A two-dimensional donor with Rashba and Dresselhaus couplings, in a Zeeman field

In effective atomic units, H = ½p² + σ_xp_y − 2σ_z − 1/r, with Pauli matrices σ. The Rashba and Dresselhaus constants are 0.5 and 0.5, with x along [110]. Enclose E, the lowest level with J_z = L_z + σ_z/2 ≡ −1/2 mod 2, in the 2D continuum.

Bounds, including intermediate ones, are rounded outwards (lower ones down, upper ones up). Gaps and percentages come from the printed numbers.

Without the attraction, H₀ has the lowest band ½p² − √(p_y² + 2²). At its minimum the spin lies along the field, and the energy is E₀ = −2.

Absorbing the coupling into a matrix gauge field costs at most 1/2, so the diamagnetic inequality gives E ≥ −2 − 0.5 − 2 = −4.5. Giving 0.355p² to the attraction puts its lowest level in this sector, n = 1/2, at −2/0.71. Then the band of H₀ − 0.355p² starts at −1²/0.58 − 0.29·2²/2 ≥ −2.3042. Together, E ≥ −5.1212. From above, the trial function e^(−λr) with n, m, spin = 1/2, 0, ↓ has ⟨H⟩ = 0.5λ² − 2λ + 2, and λ = 2 gives E ≤ 0.

To prove E ≥ ε, show that H − ε has no negative eigenvalue. For a share t of the kinetic energy, write H − ε = [t(p² + λ²)/2 − 1/r] + W. The bracket is diagonal in the Sturmians, which are Coulomb functions with the common exponent λ and ⟨1/r⟩ = 1. Its entries are tλn − 1, with n = radial nodes + |m| + ½, so only the first few are negative. If W ≥ 0, then W ≥ WP(PWP)⁻¹PW for any projector P (Aronszajn), and with P on a few Sturmians that leaves a finite matrix. For one function φ, with w = ⟨s, Wφ⟩ on each Sturmian s, the determinant changes sign, so that one negative eigenvalue is lifted, if ⟨φ, Wφ⟩ + Σw²/(tλn − 1) < 0. Sturmians left out of a table have w = 0.

Take t = 0.56, λ = 1.8 and ε = −2.93. Then the band of H₀ − 0.28p² starts at −1²/0.88 − 0.44·2²/2 ≥ −2.01637. That is at least ε + tλ²/2 = −2.0228, so W ≥ 0. For the single Sturmian φ with n, m, spin = 1/2, 0, ↓,
  Wφ = [0.396/r + 1.31 + σ_xp_y − 2σ_z]φ.
The table has each operator's element between s and φ at λ = 1. By scaling, w is their sum with the weights 1.31/1.8 ≈ 0.72778, 1 and −2/1.8 ≈ −1.1111, plus 0.396 for s = φ.
s (n, m, spin) | overlap | σ_xp_y | σ_z | w | tλn − 1 | w²/(tλn − 1)
1/2, 0, ↓ | 1/2 | 0 | −1/2 | 1.3154 | −0.496 | −3.4885
3/2, 0, ↓ | −1/2 | 0 | 1/2 | −0.91944 | 0.512 | 1.6511
3/2, 1, ↑ | 0 | √2/4 | 0 | 0.35355 | 0.512 | 0.24414
3/2, −1, ↑ | 0 | −√2/4 | 0 | −0.35355 | 0.512 | 0.24414
The last column and ⟨φ, Wφ⟩ = 1.3154 add up to −0.034 < 0. That lifts the bracket's only negative entry, so E ≥ −2.93.

A mixture φ = Σ c·s does better, at t = 0.5, λ = 1.5 and ε = −2.59. Then the band of H₀ − 0.25p² starts at −2. That covers ε + tλ²/2 = −2.0275. With ⟨X⟩ for ⟨s, Xφ⟩ at λ = 1.5,
  w = ⟨s, Wφ⟩ = 0.75·n·c + 1.465⟨1⟩ + ⟨σ_xp_y⟩ − 2⟨σ_z⟩.
s (n, m, spin) | c | ⟨1⟩ | ⟨σ_xp_y⟩ | ⟨σ_z⟩ | w | tλn − 1 | w²/(tλn − 1)
1/2, 0, ↓ | 8 | 2.000 | −2.121 | −2.000 | 7.809 | −0.625 | −97.57
3/2, 0, ↓ | 2 | −0.666667 | 0 | 0.666667 | −0.06000 | 0.125 | 0.029
3/2, 1, ↑ | −3 | −3.000 | 2.828 | −3.000 | 1.058 | 0.125 | 8.955
3/2, −1, ↑ | 3 | 3.000 | −2.828 | 3.000 | −1.058 | 0.125 | 8.955
5/2, 0, ↓ | 0 | −1.333 | 2.121 | 1.333 | −2.498 | 0.875 | 7.131
5/2, 1, ↑ | 0 | 1.7321 | 1.2247 | 1.7321 | 0.2980 | 0.875 | 0.10
5/2, −1, ↑ | 0 | −1.7321 | −1.2247 | −1.7321 | −0.2980 | 0.875 | 0.10
5/2, 2, ↓ | 0 | 0 | −2.598 | 0 | −2.598 | 0.875 | 7.714
5/2, −2, ↓ | 0 | 0 | −2.598 | 0 | −2.598 | 0.875 | 7.714
Here Σ cw = 56.00 and the last column sums to −56.87. Their total is negative, so E ≥ −2.59.

Now P takes all Sturmians with n ≤ N. The upper bound is Rayleigh–Ritz's in the same shells, with its own λ, and both are checked in interval arithmetic.
N | functions | λ | t | lower | upper | gap/binding | seconds, given λ
1/2 | 1 | 1.8 | 0.56 | −2.93 | 0.0 | 6.7 | 0.009
3/2 | 4 | 1.4 | 0.55 | −2.56 | −2.371 | 0.43 | 0.009
5/2 | 9 | 1.4 | 0.46 | −2.454 | −2.4318 | 0.050 | 0.009
9/2 | 25 | 1.4 | 0.44 | −2.44068 | −2.44033 | 7.9e-4 | 0.01
13/2 | 49 | 1.4 | 0.44 | −2.4404612 | −2.4404560 | 1.2e-5 | 0.01
19/2 | 100 | 1.4 | 0.44 | −2.440457639 | −2.440457628 | 2.5e-8 | 0.02
The binding energy obeys 0.440457628 ≤ E₀ − E ≤ 0.440457639, and relative gaps use its lower end. The earlier lower bounds fall short of the best upper one by 468% (diamagnetic inequality), 609% (shared kinetic energy), 111% (one-function projection) and 34% (mixture).

Perturbation theory from −2 adds 2 at first order, and −0.5 (|m| = 1) at second order. Its total, −0.50, is above the best upper bound by 441% of the binding energy.

Keeping only the lowest angular momenta, at N = 13/2 and the same λ, with t searched afresh:
max abs(m) | its weight in ψ at N = 19/2 (uncertified) | lower | upper
0 | 0.1036 | −2.59 | 0.1
1 | 0.8728 | −2.512 | −2.375
2 | 0.0150 | −2.4444 | −2.4337
3 | 0.0084 | −2.4420 | −2.43975
4 | 1.6e-4 | −2.440496 | −2.440391

The best Ritz function's moments (uncertified), with the first trial's in brackets, are ⟨1/r⟩ ≈ 1.16 (4.00), ⟨r⟩ ≈ 1.52 (0.500), ⟨σ_xp_y⟩ ≈ −0.672 (0) and ⟨σ_z⟩ ≈ 0.762 (−1.00).

Varying the Zeeman field:
Zeeman field | E₀ | binding at least | at most
0 | −0.5 | 1.99997 | 2.00001
1 | −1 | 1.03797 | 1.03798
2 | −2 | 0.44045 | 0.44046
4 | −4 | 0.28376 | 0.28377
8 | −8 | 0.24694 | 0.24695

The sector's lowest level of H + gσ_z is concave in g, and its slope is the mean ⟨σ_z⟩. So the chords between lower bounds at ±g and E ≤ −2.440457628 enclose that mean.
g | lower at g | lower at −g | mean ≥ | ≤
0.6 | −2.090763595 | −2.949384257 | 0.58 | 0.85
0.06 | −2.395477135 | −2.486911472 | 0.749 | 0.775
0.006 | −2.435890453 | −2.445039544 | 0.7611 | 0.7637